Zero-energy scattering off a soft barrier

(a) In three dimensions H = −∇² + V (ħ²/2m = 1), with V = 2/r + 2 for r < 1 and V = 0 beyond. The regular zero-energy solution with ℓ = 2 has the radial part r²(1 − a/r⁵) outside. Enclose a.
(b) As in (a), with V = 2/r + 4 in place of 2/r + 2.
(c) As in (a), with V = 2/r + 6 in place of 2/r + 2.

Bounds are rounded outwards (lower ones down, upper ones up). Gaps and percentages come from the rounded numbers as printed.

(a) Write that part as r²f. Then f + Kf = 1, where K takes each rⁿ in Vf to ((n + 7)/5 − rⁿ⁺²)/((n + 2)(n + 7)). K is positive for the product (f, g) = (1/5)∫Vfg r⁶dr, and a = (1, (1 + K)⁻¹1). The Born terms are mₖ = (1, Kᵏ1).

m₀ = (1, 1) = 1/15 + 2/35 = 13/105. As K ≥ 0, a ≤ 13/105 < 0.123810.

K1 = 3/5 − r/3 − r²/7, so m₁ = (1, K1) = 1/25 + 8/525 − 1/42 − 2/315 = 79/3150. Schwinger's a ≥ 2(1, g) − (g, (1 + K)g) with constant g gives a ≥ m₀²/(m₀ + m₁) = (13/105)²/(67/450) = 338/3283 > 0.102954.

m₂ = (K1, K1) = 3/125 − 2/875 − 29/1260 + 22/14175 + 17/3675 + 2/2695 = 2503/445500. The same step on m₀ − a = (1, K(1 + K)⁻¹1) gives a ≤ m₀ − m₁²/(m₁ + m₂) = 13/105 − (79/3150)²/(95731/3118500) < 0.103321.

So 0.102954 ≤ a ≤ 0.103321, a gap of 0.36% of a itself. Numerically (uncertified) a ≈ 0.1032956. On the same scale the lower bound misses it by 0.33%, and the upper bounds 0.123810 and 0.103321 by 20% and 0.025%. The partial sums of the Born series Σ(−1)ᵏmₖ are 0.124, 0.0987 and 0.104.

(b) m₀ = (1, 1) = 1/15 + 4/35 = 19/105. As K ≥ 0, a ≤ 19/105 < 0.18096.

K1 = 4/5 − r/3 − 2r²/7, so m₁ = (1, K1) = 4/75 + 38/525 − 1/21 − 8/315 = 83/1575. Schwinger's a ≥ 2(1, g) − (g, (1 + K)g) with constant g gives a ≥ m₀²/(m₀ + m₁) = (19/105)²/(368/1575) = 361/2576 > 0.14013.

m₂ = (K1, K1) = 16/375 + 16/375 − 89/1260 − 316/14175 + 68/3675 + 16/2695 = 367739/21829500. The same step on m₀ − a = (1, K(1 + K)⁻¹1) gives a ≤ m₀ − m₁²/(m₁ + m₂) = 19/105 − (83/1575)²/(1518119/21829500) < 0.14102.

So 0.14013 ≤ a ≤ 0.14102, a gap of 0.63% of a itself. Numerically (uncertified) a ≈ 0.140941. On the same scale the lower bound misses it by 0.58%, and the upper bounds 0.18096 and 0.14102 by 28% and 0.056%. The partial sums of the Born series Σ(−1)ᵏmₖ are 0.181, 0.128 and 0.145.

(c) m₀ = (1, 1) = 1/15 + 6/35 = 5/21. As K ≥ 0, a ≤ 5/21 < 0.23810.

K1 = 1 − r/3 − 3r²/7, so m₁ = (1, K1) = 1/15 + 16/105 − 1/14 − 2/35 = 19/210. Schwinger's a ≥ 2(1, g) − (g, (1 + K)g) with constant g gives a ≥ m₀²/(m₀ + m₁) = (5/21)²/(23/70) = 250/1449 > 0.17253.

m₂ = (K1, K1) = 1/15 + 2/15 − 173/1260 − 82/945 + 51/1225 + 54/2695 = 54713/1455300. The same step on m₀ − a = (1, K(1 + K)⁻¹1) gives a ≤ m₀ − m₁²/(m₁ + m₂) = 5/21 − (19/210)²/(186383/1455300) < 0.17418.

So 0.17253 ≤ a ≤ 0.17418, a gap of 0.95% of a itself. Numerically (uncertified) a ≈ 0.174000. On the same scale the lower bound misses it by 0.84%, and the upper bounds 0.23810 and 0.17418 by 37% and 0.10%. The partial sums of the Born series Σ(−1)ᵏmₖ are 0.238, 0.148 and 0.185.